Seven protons in the 0j15/2 shell with a 1/r repulsion: bounds on the lowest I = 3/2 level

Seven protons occupy one j = 15/2 orbit, a finite basis of 16 states. In MeV,
H = 2 n₀ + 1.77 n₂ + 1.61 n₄ + 1.5 n₆ + 1.43 n₈ + 1.39 n₁₀ + 1.39 n₁₂ + 1.46 n₁₄,
where n_J counts the pairs of angular momentum J = 0, 2, …, 14. The pair energies are the matrix elements of 1/r between oscillator orbitals, scaled and rounded. Bound E, the lowest of the ten levels with total spin I = 3/2.

Bounds are rounded outwards (lower ones down, upper ones up), and the certificate's collected terms down. Gaps and percentages come from the printed numbers.

⟨H⟩ depends only on the mean n_J ≥ 0, so minimizing it under any conditions that every state obeys bounds E from below. There are 7·6/2 = 21 pairs, so E ≥ 21·1.39 = 29.19. Written as a sum over pairs, I² fixes X = 6 n₂ + 20 n₄ + 42 n₆ + 72 n₈ + 110 n₁₀ + 156 n₁₂ + 210 n₁₄ at I(I + 1) + 7·5·j(j + 1) = 15/4 + 8925/4 = 2235. These sum rules give 29.268, at n₈ = 75/38 and n₁₀ = 723/38.

The square of the rank-k multipole operator (k = 2, …, 15) can't be negative. Recoupled into pairs, it is G_k = 7 + 2 Σ R_k(J) n_J ≥ 0, with R_k(J) = −16{15/2 15/2 J; 15/2 15/2 k} (a 6j symbol). With v particles unpaired (the seniority), the quasi-spin Casimir gives n₀ = (7 − v)(11 − v)/32. The levels divide into 1 with v = 3, 3 with v = 5 and 6 with v = 7, so n₀ ≤ 1.

Of these 15 inequalities the minimum violates six. Each step imposes the violated one that raises the bound most. Only the closest runners-up are named, and bounds come from the unrounded minima.
1. G₂ = 7 + (3570 n₀ + 3074 n₂ + 2010 n₄ + 602 n₆ − 798 n₈ − 1710 n₁₀ − 1526 n₁₂ + 490 n₁₄)/1785 is −12.1 there. Imposing G₂ ≥ 0 gives E ≥ 30.091, at n₈ ≈ 15.12, n₁₂ ≈ 1.64 and n₁₄ ≈ 4.24. In its place, G₁₁ (which was −5.4) would give 29.519, G₁₀ (which was −4.4) would give 29.381 and G₆ (which was −2.7) would give 29.325.
2. G₁₂ = 7 + (1114350 n₀ − 476330 n₂ + 180550 n₄ + 144670 n₆ − 414330 n₈ − 174930 n₁₀ − 17058 n₁₂ − 330 n₁₄)/557175 is −4.3 there. Imposing G₁₂ ≥ 0 gives E ≥ 30.126, at n₆ ≈ 2.95, n₈ ≈ 10.24, n₁₂ ≈ 4.92 and n₁₄ ≈ 2.88. In its place, G₁₃ (which was −0.64) would give 30.107, G₅ (which was −3.6) would give 30.107 and G₄ (which was −1.2) would give 30.100.
3. G₁₃ ≈ 7 − 2 n₀ + 0.4471 n₂ + 0.474 n₄ − 0.7567 n₆ − 0.5047 n₈ − 0.0927 n₁₀ − 0.0054 n₁₂ − 0.0001 n₁₄ is −0.43 there. Imposing G₁₃ ≥ 0 gives E ≥ 30.128, at n₆ ≈ 2.94, n₈ ≈ 8.75, n₁₀ ≈ 3.84, n₁₂ ≈ 1.69 and n₁₄ ≈ 3.79. In its place, G₈ (which was −1.9) would give 30.126.
Now all 15 hold. For a certificate, subtract the conditions with rounded multipliers, collect terms, and give all 21 pairs the lowest coefficient:
H ≥ H − 0.0722 G₂ − 0.00789 G₁₂ − 0.00441 G₁₃ + 0.000219 (X − 2235)
≥ −1.08097 + 1.84864 n₀ + 1.65174 n₂ + 1.52843 n₄ + 1.48613 n₆ + 1.48613 n₈ + 1.48614 n₁₀ + 1.48615 n₁₂ + 1.48617 n₁₄
≥ −1.08097 + 21·1.48613 ≥ 30.127. The unrounded certificate, which isn't printed, proves the stronger 30.128.
Leaving out one group at a time, the linear program falls to 29.519 without the even-rank G_k and to 30.126 without the odd-rank G_k, and can spare seniority.

Trial states in this sector bound E from above. The one of seniority 3, with n_J ≈ 1.00, 0.73, 1.13, 3.29, 3.23, 4.46, 2.94, 4.23, gives E ≤ 31.111. One of greatest G₂, with n_J ≈ 0.14, 1.85, 1.87, 4.13, 2.32, 2.22, 3.28, 5.19, gives E ≤ 31.300. The best I = 3/2 vector in 464 determinants (90 ms), with n_J ≈ 0.01, 0.26, 1.40, 3.37, 4.65, 4.47, 3.66, 3.17, gives E ≤ 30.383. The best vector's excess of 0.256 MeV over 30.127 comes from the certificate's terms (multiplier times value in the unrounded state), led by 0.0722·1.56 for G₂ (44%), 0.0423·1.40 for n₄ (23%), 0.16561·0.263 for n₂ (17%), 0.00789·3.14 for G₁₂ (10%) and 0.00441·2.43 for G₁₃ (4%).

For O of the form a†a†a† (T1) or a†a†a (T2), the three-body terms of O†O + OO† ≥ 0 cancel, which leaves 40 matrix conditions on the n_J, of size ≤ 8. Step 3 violates 21, above all T2 at rank 11/2. That one implies −102 n₀ + 85 n₂ + 147 n₄ − 14 n₆ − 29 n₈ + 14 n₁₀ + 44 n₁₂ − 27 n₁₄ ≥ 0, where step 3 has −269, and this cut alone gives 30.155. With all 40, a minimum (uncertified) has n_J ≈ 0.00, 0.19, 1.21, 3.04, 5.08, 5.98, 1.79, 3.71.
conditions | E ≥ | gap | time
sum rules | 29.268 | 352% | <1 ms
linear program | 30.128 | 80% | 2 ms
+ T1 | 30.245 | 44% | 40 ms
+ T2 | 30.326 | 18% | 80 ms
Gaps to the upper bound are shares of the 0.317 MeV of binding below 30.700, the mean energy of all states. So 30.326 ≤ E ≤ 30.383 MeV, with the lower bound from the T2 row, whose own certificate isn't printed.

Adding ⟨H⟩ ≤ 30.39 and extremizing each n_J encloses its mean in the true lowest state.
J | linear program | + T1, T2
0 | 0.00 to 0.67 | 0.00 to 0.19
2 | 0.00 to 1.52 | 0.04 to 0.71
4 | 0.00 to 4.49 | 0.67 to 2.37
6 | 0.00 to 7.87 | 1.83 to 4.83
8 | 0.00 to 10.43 | 2.03 to 7.06
10 | 0.00 to 10.95 | 2.14 to 7.43
12 | 0.00 to 11.72 | 1.20 to 8.13
14 | 0.00 to 5.02 | 1.32 to 4.07